Is Seidl's plan optimal for four electrons with a softened Coulomb repulsion?

On a continuous line, the unit cells from x = 0 to 9 have constant densities ρ = A 0.2, B 0.3, C 0.4, D 0.7, E 0.9, F 0.6, G 0.4, H 0.3, J 0.2. Pairs at distance d repel with w = 1/√(d² + 16). V is the least mean repulsion of any plan, a joint distribution of the 4 positions with density ρ.

Bounds on V are rounded outwards (lower ones down, upper ones up), and percentages come from the printed numbers. Numbers after “at least” are rounded down, and those after “within” up, as is the constant κ.

With ∫xρ = 17.9 and ∫x²ρ ≈ 96.73, the mean d² of a pair is at most (2/3)(96.73 − 320.41/4) ≈ 11.1, which would need a fixed centre of mass. As w is falling and convex in d², V ≥ 1.152.

The running totals of ρ are 0.2, 0.5, 0.9, 1.6, 2.5, 3.1, 3.5, 3.8, 4. Seidl's plan puts particles where they reach t, t + 1, t + 2 and t + 3, for t uniform in (0, 1), moving linearly through
t | positions | repulsion, at the unrounded positions
0 | 0, 3.14, 4.44, 5.83 | 1.187
0.1 | 0.5, 3.29, 4.56, 6 | 1.208
0.2 | 1, 3.43, 4.67, 6.25 | 1.225
0.5 | 2, 3.86, 5, 7 | 1.243
0.6 | 2.25, 4, 5.17, 7.33 | 1.238
0.8 | 2.75, 4.22, 5.5, 8 | 1.224
0.9 | 3, 4.33, 5.67, 8.5 | 1.207
1 | 3.14, 4.44, 5.83, 9 | 1.183
Integrating over t gives V ≤ 1.222915. The plan would be optimal if w were convex in d, but w is concave below d ≈ 2.83. The tangent at d = 5.09 stays under w down to 0, and using it on that stretch makes w convex and gives V ≥ 1.179295. The two differ because neighbours come within 1.15.

A plan on cell centres becomes a continuous one, with the same distances, when all particles slide together across their cells. This one gives V ≤ 1.2207:
probability | cells | d | repulsion, rounded
0.1 | ADFF | 3, 5, 5, 2, 2, 0 | 0.2000 + 0.1562 + 0.1562 + 0.2236 + 0.2236 + 0.2500 = 1.2096
0.1 | AEEG | 4, 4, 6, 0, 2, 2 | 0.1768 + 0.1768 + 0.1387 + 0.2500 + 0.2236 + 0.2236 = 1.1895
0.1 | BDFG | 2, 4, 5, 2, 3, 1 | 0.2236 + 0.1768 + 0.1562 + 0.2236 + 0.2000 + 0.2425 = 1.2227
0.2 | BEEH | 3, 3, 6, 0, 3, 3 | 0.2000 + 0.2000 + 0.1387 + 0.2500 + 0.2000 + 0.2000 = 1.1887
0.2 | CDFG | 1, 3, 4, 2, 3, 1 | 0.2425 + 0.2000 + 0.1768 + 0.2236 + 0.2000 + 0.2425 = 1.2854
0.1 | CDFH | 1, 3, 5, 2, 4, 2 | 0.2425 + 0.2000 + 0.1562 + 0.2236 + 0.1768 + 0.2236 = 1.2227
0.1 | CEEJ | 2, 2, 6, 0, 4, 4 | 0.2236 + 0.2236 + 0.1387 + 0.2500 + 0.1768 + 0.1768 = 1.1895
0.1 | DDEJ | 0, 1, 5, 1, 5, 4 | 0.2500 + 0.2425 + 0.1562 + 0.2425 + 0.1562 + 0.1768 = 1.2242

For a lower bound, take any plan and round each coordinate up or down at random, independently and without bias, to a mesh of spacing h. That adds a variance of h²/6 on average, so if w″ ≤ κ the repulsion rises by at most κh²/6 for each pair, or κh² in all. Here w″ peaks at d² = 24, and κ = 0.00317 suffices. Whatever the plan, each cell's weight goes equally to its ends, giving node occupations m. So for any potential u on the nodes, the rounded plan costs at least the mesh bound, Σmu + min(repulsion − Σu), minimized over all their configurations. For h = 1, with an optimal u rounded:
x = 0, 1, 2, 3, 4, 5, 6, 7, 8, 9: m = 0.1, 0.25, 0.35, 0.55, 0.8, 0.75, 0.5, 0.35, 0.25, 0.1; u = 0.0141, 0.0752, 0.1396, 0.1954, 0.2234, 0.2163, 0.1826, 0.1228, 0.0585, 0
Rounded down, Σmu is 0.66639 and the minimum is 0.54379, with particles at 2, 4, 5 and 8.

Finer meshes, with upper bounds from sliding plans across cells of side h (the best of which stands for V in gap/V), give
h | nodes | mesh bound | κh², rounded up | V ≥ | V ≤ | gap/V | time
1 | 10 | 1.2101 | 0.0032 | 1.2069 | 1.2207 | 1.1% | 0.02 s
1/2 | 19 | 1.2147 | 0.0008 | 1.2139 | 1.2172 | 0.27% | 0.03 s
1/4 | 37 | 1.21581 | 0.00020 | 1.21561 | 1.21644 | 0.068% | 0.1 s
1/8 | 73 | 1.216064 | 0.000050 | 1.216014 | 1.216223 | 0.017% | 1 s
1/16 | 145 | 1.216134 | 0.000013 | 1.216121 | 1.216175 | 0.0044% | 14 s

In the finest mesh plan, particles can coincide, and the centre of mass has variance 0.13, against 0.41 in Seidl's. A particle's mean distance to its nearest neighbour, by its cell, is (uncertified)
cell | A | B | C | D | E | F | G | H | J
Seidl's plan | 2.79 | 2.14 | 1.61 | 1.23 | 1.24 | 1.28 | 1.72 | 2.25 | 2.83
mesh plan | 3.50 | 2.63 | 1.16 | 0.88 | 0.52 | 0.91 | 1.37 | 2.73 | 3.42

The best of these bounds are 1.216121 ≤ V ≤ 1.216175, so Seidl's plan is too high by at least 0.55%. Changing the range in w = 1/√(d² + s), and taking the better of the mesh h = 1/8 and the bounds from Seidl's plan:
s | V ≥ | V ≤ | Seidl's plan | which is
1 | 2.32796 | 2.32850 | 2.32850 | within 0.024%, but not proved optimal
6.25 | 1.63934 | 1.63990 | 1.64308 | too high by at least 0.19%
42.25 | 0.83401 | 0.83409 | 0.83850 | too high by at least 0.52%
144 | 0.48274 | 0.48277 | 0.48410 | too high by at least 0.27%